Counting the bound states of a sech-type well in two-dimensional hyperbolic space

(a) A particle in two-dimensional hyperbolic space of curvature −1 has H = −∇² + V with V = −4 sech²r + 6 sech⁶r (ħ²/2m = 1), where r is the distance from a fixed point. How many levels E₀ < E₁ < … lie below the continuum among radial states? Also enclose the highest of them.
(b) As in (a), with V = −20 sech²r + 6 sech⁶r.

Bounds are rounded outwards (lower ones down, upper ones up). Gaps and percentages come from the rounded numbers as printed.

(a) All levels below are those among radial states. Here ∇²ψ = ψ″ + ψ′ coth r, with weight sinh r. Put y = sech²r ∈ (0, 1], so that y′ = −2y tanh r, tanh²r = 1 − y and V = 6y³ − 4y. The continuum starts at 1/4, which is also the min–max value of any level that doesn't exist.

The Pöschl–Teller potential V₀ = −6y has levels eₙ = 1/4 − (3/2 − 2n)² for n < 3/4, and a continuum from 1/4. Since
  V − V₀ = 2y + 6y³ ≥ 0
min–max gives E₁ ≥ 1/4. So there is at most one level among radial states.

The state ψ = (sech r)^a has ⟨yⁿ⁺¹⟩/⟨yⁿ⟩ = (2a + 2n − 1)/(2a + 2n + 1), and kinetic energy 2a²/(2a + 1). So ⟨H⟩ = 2a²/(2a + 1) − 4(2a − 1)/(2a + 1) + 6(2a − 1)/(2a + 5), which has a minimum near a = 0.755, and a = 2/3 gives E₀ ≤ 8/21 − 4/7 + 6/19 = 50/399 < 0.126. That is below 1/4, so the count among radial states is exactly one.

For real W(r), integrating ‖ψ′ + Wψ‖² by parts gives H = A†A + U, with A = d/dr + W and U = V + div W − W², where div W = W′ + W coth r. As A†A ≥ 0, E₀ ≥ inf U, and a number lies under U if the difference can be written with no negative term. With W = (a + by) tanh r, U = a − a² + (a² − 2ab + a − b − 4)y + (2ab − b² + 3b)y² + (b² + 6)y³, and inf U is largest near a = 1.06 and b = −1.16. For W = (17/16 − 9y/8) tanh r,
  div W = 17/16 + 35y/16 − 27y²/8 and W² = 289/256 − 901y/256 + 117y²/32 − 81y³/64
  U = −17/256 + 437y/256 − 225y²/32 + 465y³/64
  U + 1/15 = 1/3840 + 437y/256 − 225y²/32 + 465y³/64 = (465/64)y(y − 15/31)² + 1/3840 + 47y/7936 ≥ 0
so E₀ ≥ −1/15 > −0.067.

So −0.067 ≤ E₀ ≤ 0.126, a gap of 103% of its binding energy (0.188). Numerically (uncertified) E₀ ≈ 0.0621. On the same scale the lower bound misses it by 69%, and the upper by 34%.

(b) Put y = sech²r ∈ (0, 1], so that y′ = −2y tanh r, tanh²r = 1 − y and V = 6y³ − 20y.

The Pöschl–Teller potential V₀ = −20y has levels eₙ = 1/4 − (7/2 − 2n)² for n < 7/4, and a continuum from 1/4. Since
  V − V₀ = 6y³ ≥ 0
min–max gives E₂ ≥ 1/4. So there are at most two levels among radial states.

Take φ = (sech r)^(3/2) and the orthogonal χ = (y − 1/2)φ. Matrix elements are taken as (g, Hh) = ∫(g′h′ + Vgh). Averaging over the normalized φ², ⟨yⁿ⁺¹⟩/⟨yⁿ⟩ = (n + 1)/(n + 2), so ⟨y⟩ = 1/2, ⟨y²⟩ = 1/3, ⟨y³⟩ = 1/4, ⟨y⁴⟩ = 1/5 and ⟨y⁵⟩ = 1/6. Then
  (φ, Hφ) = ⟨9/4 − 89y/4 + 6y³⟩ = 9/4 − 89/8 + 3/2 = −59/8
  (φ, Hχ) = ⟨−9/8 + 131y/8 − 101y²/4 − 3y³ + 6y⁴⟩ = −9/8 + 131/16 − 101/12 − 3/4 + 6/5 = −217/240
  (χ, Hχ) = ⟨9/16 − 173y/16 + 75y²/2 − 123y³/4 − 6y⁴ + 6y⁵⟩ = 9/16 − 173/32 + 25/2 − 123/16 − 6/5 + 1 = −37/160
  ‖χ‖² = ⟨1/4 − y + y²⟩ = 1/4 − 1/2 + 1/3 = 1/12
The Ritz values solve (E + 59/8)(E + 111/40) = 47089/4800, so E₀ ≤ −203/40 − √((23/10)² + 47089/4800) < −8.960 and E₁ ≤ −203/40 + √((23/10)² + 47089/4800) < −1.189. That is below 1/4, so the count among radial states is exactly two.

The Pöschl–Teller potential V₀ = −154y/9 has levels eₙ = 1/4 − (19/6 − 2n)² for n < 19/12, and a continuum from 1/4. Since
  V − V₀ + 4/5 = 4/5 − 26y/9 + 6y³ = 6y(y − 1/3)² + 4(y − 4/9)² + 4/405 ≥ 0
min–max gives E₁ ≥ −10/9 − 4/5 = −86/45.

So −1.912 ≤ E₁ ≤ −1.189, a gap of 50% of its binding energy (1.46). Numerically (uncertified) E₁ ≈ −1.2119. On the same scale the lower bound misses it by 48%, and the upper by 1.6%.